Two-electron density-matrix bounds for triplet p-xylylene (C₈H₈), (8e, 8o)

The model geometry, chosen for the triplet, is planar D2h, with these bond lengths in Å: C1–C2, C5–C6 1.41; C2–C3, C2–C8, C4–C5, C5–C7 1.41; C3–C4, C7–C8 1.38; C1–H1, C1–H2, C6–H5, C6–H6 1.07; C3–H3, C4–H4, C7–H7, C8–H8 1.08. Angles: C4–C3–C2 121°, H3–C3–C2 119°, H1–C1–C2 121°. H is the Coulomb Hamiltonian of 8 electrons in the 8 natural orbitals of a ³B₁u CASSCF/6-31G solution, with 24 inner orbitals (8 ag, 4 b₃g, 7 b₁u, 5 b₂u) kept full. This finite model is defined by its integrals in double precision, and its lower bounds say nothing about the continuum.

Orbitals (D2h labels; main atomic weights):
1 (b₃u): π(C–C); C3/C4/C7/C8 2p 61%, C2/C5 2p 34%
2 (b₂g): π(C–C); C2/C5 2p 59%, C3/C4/C7/C8 2p 23%
3 (b₁g): π(C3–C4, C7–C8); C3/C4/C7/C8 2p 100%
4 (b₃u): nonbonding π; C1/C6 2p 78%, C3/C4/C7/C8 2p 16%
5 (b₂g): nonbonding π; C1/C6 2p 77%, C3/C4/C7/C8 2p 17%
6 (au): π*(C3–C4, C7–C8); C3/C4/C7/C8 2p 99%
7 (b₃u): π*(C–C); C2/C5 2p 61%, C3/C4/C7/C8 2p 22%
8 (b₂g): π*(C–C); C3/C4/C7/C8 2p 60%, C2/C5 2p 36%

The determinant Φ with occupations |22211000⟩ and unpaired spins up lies at −307.4074 hartree. E is H's lowest triplet eigenvalue, in millihartree (mEh) from there, and −E will be called the correlation energy. How closely does each positivity condition bound E, and what does it forbid?

Energy bounds are rounded outwards (lower ones down, upper ones up). The gaps and percentages that follow come from the printed numbers, and are rounded down where marked ≥.

⟨H⟩ is linear in the one- and two-electron density matrices (the moments), so its minimum under conditions that every state obeys is a lower bound, here certified in interval arithmetic. The minimizing moments are called the optimum. With annihilators a, occupations n = a†a and their total N, ⟨B†B⟩ ≥ 0 for any linear combination B of monomials aa (D), a†a† (Q) or a†a (G). For aaa (T1) or a†aa (T2), the three-electron terms cancel in ⟨B†B + BB†⟩ ≥ 0. With S_z = S = 1, the sum rules are ⟨X(N↑ − 5)⟩ = ⟨X(N↓ − 3)⟩ = ⟨XS₊⟩ = 0 for X = 1 or a†a. They fix 10 ↑↑, 15 ↑↓ and 3 ↓↓ electron pairs, and 3, 15 and 10 hole pairs. The 840 distinct moments fill blocks of these sizes.
operators | Ag | B₁g | B₂g | B₃g | Au | B₁u | B₂u | B₃u
D, Q, ΔS_z = 0 | 20 | 0 | 0 | 12 | 0 | 20 | 12 | 0
D, Q, ΔS_z = ±1 | 6 | 0 | 0 | 6 | 0 | 10 | 6 | 0
G, ΔS_z = 0 | 40 | 0 | 0 | 24 | 0 | 40 | 24 | 0
G, ΔS_z = ±1 | 20 | 0 | 0 | 12 | 0 | 20 | 12 | 0
T1, ΔS_z = ±1/2 | 0 | 52 | 60 | 0 | 52 | 0 | 0 | 60
T1, ΔS_z = ±3/2 | 0 | 15 | 13 | 0 | 15 | 0 | 0 | 13
T2, ΔS_z = ±1/2 | 0 | 164 | 204 | 0 | 164 | 0 | 0 | 204
T2, ΔS_z = ±3/2 | 0 | 52 | 60 | 0 | 52 | 0 | 0 | 60

H couples Φ by V = 79 mEh to a function with occupations |22011200⟩ that lies Δ = 563 above it, so those two alone reach about Δ/2 − √(V² + Δ²/4) = −11. Full CI (596 ³B₁u functions) gives a state Ψ with the leading weights |22211000⟩ 0.825, |22011200⟩ 0.021, |21220010⟩ 0.021, |22120100⟩ 0.020, |21111110⟩ 0.017, |12111101⟩ 0.011 and occupations 1.952, 1.895, 1.871, 1.045, 0.957, 0.130, 0.105, 0.044. Ψ proves E ≤ −91.392 and is numerically exact, so a lower bound's gap to that is its own slack. Among cheaper upper bounds, CISD (91 functions) gives −82.3, CISDT (295 functions) gives −85.6 and CISDTQ (505 functions) gives −91.240, with excitations counted by orbital occupations.

In the ladder, Pauli caps each spin orbital at one electron. An eigenvalue is the least value of a condition's mean square over B with coefficients of norm 1, and the last column has those below −10⁻⁵ of the next two conditions, at each optimum.
conditions | E ≥ | gap | gap over −E | seconds | eigenvalues
D | −2752 | 2660.608 | 2911% | 0.2 | Q −3.0, G −12
D+Pauli | −1996 | 1904.608 | 2084% | 0.2 | Q −1.0, G −5.2
DQ | −672 | 580.608 | 635% | 0.2 | G −2.2, T1 −0.38
DG | −111.18 | 19.788 | 22% | 0.3 | Q −0.034, T1 −0.035
DQG | −106.91 | 15.518 | 17% | 0.4 | T1 −0.015, T2 −0.022
DQG+T1 | −97.02 | 5.628 | 6.2% | 0.7 | T2 −0.0056
DQG+T2 | −92.238 | 0.846 | 0.93% | 5.3 | T1 −0.00012
DQG+T1+T2 | −92.228 | 0.836 | 0.91% | 5.7 | –

D alone lets orbital 2 [π(C–C)] hold 3.85 electrons, and Pauli closes 28% of the D gap.

The D+Pauli optimum violates Q, for example on orbitals 1 [π(C–C)] and 4 [nonbonding π]. For B = a†₁↑a†₄↑, B†B = (1−n₁↑)(1−n₄↑) = 1 − n₁↑ − n₄↑ + n₁↑n₄↑ has the rounded mean 0.000 in Ψ, but −0.946 in that optimum. In all, Q closes 70% of the D+Pauli gap. Imposing this inequality alone gives E ≥ −1989, or 0.5% of the gain from Q. All of Q on these 2 orbitals gives E ≥ −1964, or 2.4% of that gain.

The DQ optimum violates G, for example on orbitals 5 [nonbonding π] and 7 [π*(C–C)]. For B = a†₅↑a₇↓, B†B = (1−n₅↑)n₇↓ = n₇↓ − n₅↑n₇↓ has the mean 0.009 in Ψ, but −0.744 in that optimum. In all, G closes 97% of the DQ gap. Imposing this inequality alone gains next to nothing. All of G on these 2 orbitals gains next to nothing.

The DG optimum violates Q, for example on orbitals 2 [π(C–C)], 3 [π(C3–C4, C7–C8)], 6 [π*(C3–C4, C7–C8)] and 7 [π*(C–C)]. Take B₁ = a†₂↑a†₇↑ and B₂ = a†₃↑a†₆↑.
rounded mean of | Ψ | DG
B₁†B₁ = (1−n₂↑)(1−n₇↑) = 1 − n₂↑ − n₇↑ + n₂↑n₇↑ | 0.019 | 0.013
B₂†B₂ = (1−n₃↑)(1−n₆↑) = 1 − n₃↑ − n₆↑ + n₃↑n₆↑ | 0.009 | 0.000
B₁†B₂ = a₇↑a₂↑a†₃↑a†₆↑ = a†₃↑a†₆↑a₇↑a₂↑ | 0.004 | 0.017
In the last column B₂ has a mean square of about zero, which by Cauchy–Schwarz leaves no room for such a cross term. For B = B₁ − B₂, ⟨B†B⟩ = 0.013 + 0.000 − 2×0.017 = −0.021, against 0.020 in Ψ. In all, Q closes 22% of the DG gap. Imposing this 2×2 block alone gives E ≥ −110.78, or 9.4% of the gain from Q. All of Q on these 4 orbitals gives E ≥ −110.58, or 14% of that gain.

The DQG optimum violates T1, for example on orbitals 1, 2 [π(C–C)], 3 [π(C3–C4, C7–C8)] and 7, 8 [π*(C–C)]. Take B₁ = a₇↑a₃↑a₁↓ and B₂ = a₈↑a₃↑a₂↓ (braces are anticommutators).
rounded mean of | Ψ | DQG
{B₁†, B₁} = n₁↓n₃↑n₇↑ + (1−n₁↓)(1−n₃↑)(1−n₇↑) = 1 − n₁↓ − n₃↑ − n₇↑ + n₁↓n₃↑ + n₁↓n₇↑ + n₃↑n₇↑ | 0.056 | 0.058
{B₂†, B₂} = n₂↓n₃↑n₈↑ + (1−n₂↓)(1−n₃↑)(1−n₈↑) | 0.021 | 0.005
{B₁†, B₂} = [n₃↑ + (1−n₃↑)]a†₁↓a†₇↑a₈↑a₂↓ = a†₁↓a†₇↑a₈↑a₂↓ | 0.027 | 0.025
In the last column the cross term's size exceeds the Cauchy–Schwarz limit √(0.058×0.005) = 0.017. For B = B₁ − 2B₂, ⟨B†B + BB†⟩ = 0.058 + 4×0.005 − 4×0.025 = −0.022, against 0.032 in Ψ. In all, T1 closes 64% of the DQG gap. Imposing this 2×2 block alone gives E ≥ −106.87, or 0.4% of the gain from T1. All of T1 on these 5 orbitals gives E ≥ −106.69, or 2.2% of that gain.

The DQG optimum violates T2, for example on orbitals 2 [π(C–C)], 3 [π(C3–C4, C7–C8)], 4 [nonbonding π], 6 [π*(C3–C4, C7–C8)] and 7 [π*(C–C)]. Take B₁ = a†₄↓a₇↑a₆↓ and B₂ = a†₃↓a₇↑a₂↓.
rounded mean of | Ψ | DQG
{B₁†, B₁} = (1−n₄↓)n₆↓n₇↑ + n₄↓(1−n₆↓)(1−n₇↑) = n₄↓ − n₄↓n₆↓ − n₄↓n₇↑ + n₆↓n₇↑ | 0.0385 | 0.0417
{B₂†, B₂} = n₂↓(1−n₃↓)n₇↑ + (1−n₂↓)n₃↓(1−n₇↑) | 0.0102 | 0.0006
{B₁†, B₂} = [n₇↑ + (1−n₇↑)]a†₃↓a†₆↓a₄↓a₂↓ = a†₃↓a†₆↓a₄↓a₂↓ | 0.0050 | 0.0126
In the last column the cross term's size exceeds the Cauchy–Schwarz limit √(0.0417×0.0006) = 0.0050. For B = B₁ − 3B₂, ⟨B†B + BB†⟩ = 0.0417 + 9×0.0006 − 6×0.0126 = −0.0285, against 0.1003 in Ψ. In all, T2 closes 95% of the DQG gap. Imposing this 2×2 block alone gains next to nothing. All of T2 on these 5 orbitals gives E ≥ −106.50, or 2.8% of the gain from T2.

T2 closes 85% of the DQG+T1 gap. Its eigenvalue −0.0056 at that optimum belongs to B = 0.37 a†₇↑a₈↑a₁↓ − 0.27 a†₂↓a₄↓a₁↓ − 0.24 a†₂↓a₇↓a₁↓ − 0.24 n₈↑a₂↓ + 0.21 a†₃↑a₆↓a₁↑ + …

The optima's moments, here and above, are uncertified. In this selection, n with no arrow counts both spins, and S is an orbital's spin.
rounded mean of | Ψ | DQG+T1+T2 | DQG+T1 | DQG | DQ
n₁ | 1.952 | 1.951 | 1.951 | 1.944 | 1.000
n₂ | 1.895 | 1.893 | 1.886 | 1.887 | 1.000
n₃ | 1.871 | 1.868 | 1.852 | 1.849 | 1.000
n₄ | 1.045 | 1.047 | 1.054 | 1.051 | 1.000
n₅ | 0.957 | 0.956 | 0.951 | 0.952 | 1.000
n₆ | 0.130 | 0.134 | 0.150 | 0.151 | 1.000
n₇ | 0.105 | 0.107 | 0.113 | 0.113 | 1.000
n₈ | 0.044 | 0.045 | 0.045 | 0.053 | 1.000
a†₆↑a†₆↓a₃↓a₃↑ | −0.148 | −0.148 | −0.144 | −0.139 | 0.000
a†₇↑a†₇↓a₂↓a₂↑ | −0.097 | −0.097 | −0.099 | −0.097 | 0.000
a†₈↑a†₈↓a₁↓a₁↑ | −0.039 | −0.039 | −0.036 | −0.028 | 0.000
S₄·S₅ | 0.226 | 0.226 | 0.223 | 0.223 | −0.173
S₂·S₆ | −0.017 | −0.017 | −0.017 | −0.015 | 0.063

So −92.228 ≤ E ≤ −91.392. CISD provably holds at least 82.3/106.91 ≥ 76.9% of the correlation energy by DQG, and 82.3/92.228 ≥ 89.2% by DQG+T1+T2.